The head of the 3 ← 0 band of ²⁰⁹Bi³⁴S⁺

For the ¹Σ⁺ state of ²⁰⁹Bi³⁴S⁺, let ρ = r/(2.267 Å) > 0 be the scaled bond length and z = 1 − 1/ρ. At rotational quantum number J, in cm⁻¹,

H_J = 0.1123(−d²/dρ² + J(J + 1)/ρ²) + V, V = 475600z² − 673000z³ − 1131000z⁴ + 818000z⁵ + 47000000z⁶.

The constant B = 0.1123 belongs to the reduced mass 29.219 u. V was fitted to CCSD(T)/def2-TZVPP energies from 2.03 to 2.54 Å (rms error 3 cm⁻¹ about its unrounded minimum) and made to keep a single well outside that range; the rounded numbers define H_J.

Its eigenvalues are E(v, J), v = 0, 1, …. The R branch has lines R(J) = E(3, J + 1) − E(0, J). Find a J at which they stop rising and turn back, and prove it. All claims are about this model, not about experiment.

Bounds, including derived ones, are rounded outwards (lower ones down, upper ones up). Widths come from the rounded bounds, not all of which are printed.

An uncertified grid solution has rotational constants B₀ = 0.112102 and B₃ = 0.110899. With m = J + 1 the lines are then near 1367.51 + 0.223001m − 0.001203m², highest at J ≈ 91.7. The centrifugal term −4Dm³, with D = 0.1123²/475600 = 2.65×10⁻⁸, moves this to 90.6, and the grid's own lines peak at J = 90. A proof needs opposite signs for

R(90) − R(89) = E(3, 91) − E(3, 90) − E(0, 90) + E(0, 89),
R(91) − R(90) = E(3, 92) − E(3, 91) − E(0, 91) + E(0, 90).

Upper bounds alone decide neither. Sharp lower bounds up to v = 3 need a rough one on v = 4. Sturm's theorem gives V ≥ 378000(z − 0.0015)² − 5 on z < 1. This Kratzer potential has the exact levels 378000·0.9985²·(1 − g/n²) − 5, with g = 378000/0.1123 = 3365983.97 and n = v + ½ + √(g + (J + ½)²). Hence E(4, 89) ≥ 2725.1 (n = 1841.343548), E(4, 90) ≥ 2745 (n = 1841.392545), E(4, 91) ≥ 2765.1 (n = 1841.442084) and E(4, 92) ≥ 2785.5 (n = 1841.492167).

At J = 91, the 4 functions ρ^(2032.3 + k) exp(−2020ρ), k = 0, 1, 2, 3, have Ritz values θ = 1167.2751, 1623.0290, 2075.6551, 2525.2778, rounded up. The residuals (H − θᵢ)φᵢ of the Ritz vectors have the Gram matrix

G ≈ [2.49921, −19.9320, −0.821861, 2.77136; −19.9320, 161.709, −21.3164, 6.29732; −0.821861, −21.3164, 405.770, −41.9191; 2.77136, 6.29732, −41.9191, 796.300].

The distances to 2765.1 are d = 1597.82, 1142.07, 689.445, 239.822. Lehmann's lower bounds are the eigenvalues of the matrix form of Temple's formula,

θᵢδᵢⱼ − Gᵢⱼ/√(dᵢdⱼ) ≈ [1167.2735, 0.0148, 0.0008, −0.0045; 0.0148, 1622.8873, 0.0240, −0.0120; 0.0008, 0.0240, 2075.0665, 0.1031; −0.0045, −0.0120, 0.1031, 2521.9574],

namely E(0, 91) ≥ 1167.2734, E(1, 91) ≥ 1622.8873, E(2, 91) ≥ 2075.0665 and E(3, 91) ≥ 2521.9574.

The table's first two rows take their upper bounds from ρ^2032.3 to ρ^2035.3, times exp(−2020ρ), and each later row adds one power at either end. Widths of enclosures are relative to 2B = 0.2246, the spacing of lines near the band's origin. Bounds that are not printed are kept to 7 decimals. Lehmann's times leave out optimizing the Kratzer potential and the exponents.

lower bounds | width of E(0, 91) | width of E(3, 91) | R(90) − R(89) | R(91) − R(90) | time
Kratzer | 14500% | 74200% | [−200, 200] | [−200, 200] | 300 ms
Lehmann, 4 functions | 0.76% | 1480% | [−3.4, 3.4] | [−3.4, 3.4] | 30 ms
Lehmann, 6 functions | 0.0044% | 1470% | [−3.3, 3.3] | [−3.3, 3.3] | 20 ms
Lehmann, 8 functions | 4.5×10⁻⁵% | 2.0% | [−0.0035, 0.0057] | [−0.0061, 0.0032] | 30 ms
Lehmann, 10 functions | 4.5×10⁻⁵% | 0.084% | [0.00089, 0.00127] | [−0.00164, −0.00124] | 40 ms
Lehmann, 12 functions | 4.5×10⁻⁵% | 0.0012% | [0.0010832, 0.0010889] | [−0.0014349, −0.0014291] | 50 ms

Both signs are first decided with 10 functions. The last row gives

J | E(0, J) | E(3, J + 1) | R(J)
89 | [1126.8508776, 1126.8508777] | [2504.5783925, 2504.5783952] | [1377.7275148, 1377.7275176]
90 | [1146.9514792, 1146.9514793] | [2524.6800801, 2524.6800829] | [1377.7286008, 1377.7286037]
91 | [1167.2736621, 1167.2736622] | [2545.0008310, 2545.0008338] | [1377.7271688, 1377.7271717]

So the R branch of ²⁰⁹Bi³⁴S⁺ turns back at J = 90, about 10.2 cm⁻¹ above the band's origin. The rigid estimate 91.7 is 2 lines too late, and the corrected one, 90.6, is 1 line too late.

Gaps and ratios use the printed bounds unless stated. Intermediate decimals and uncertified values are each rounded from full precision.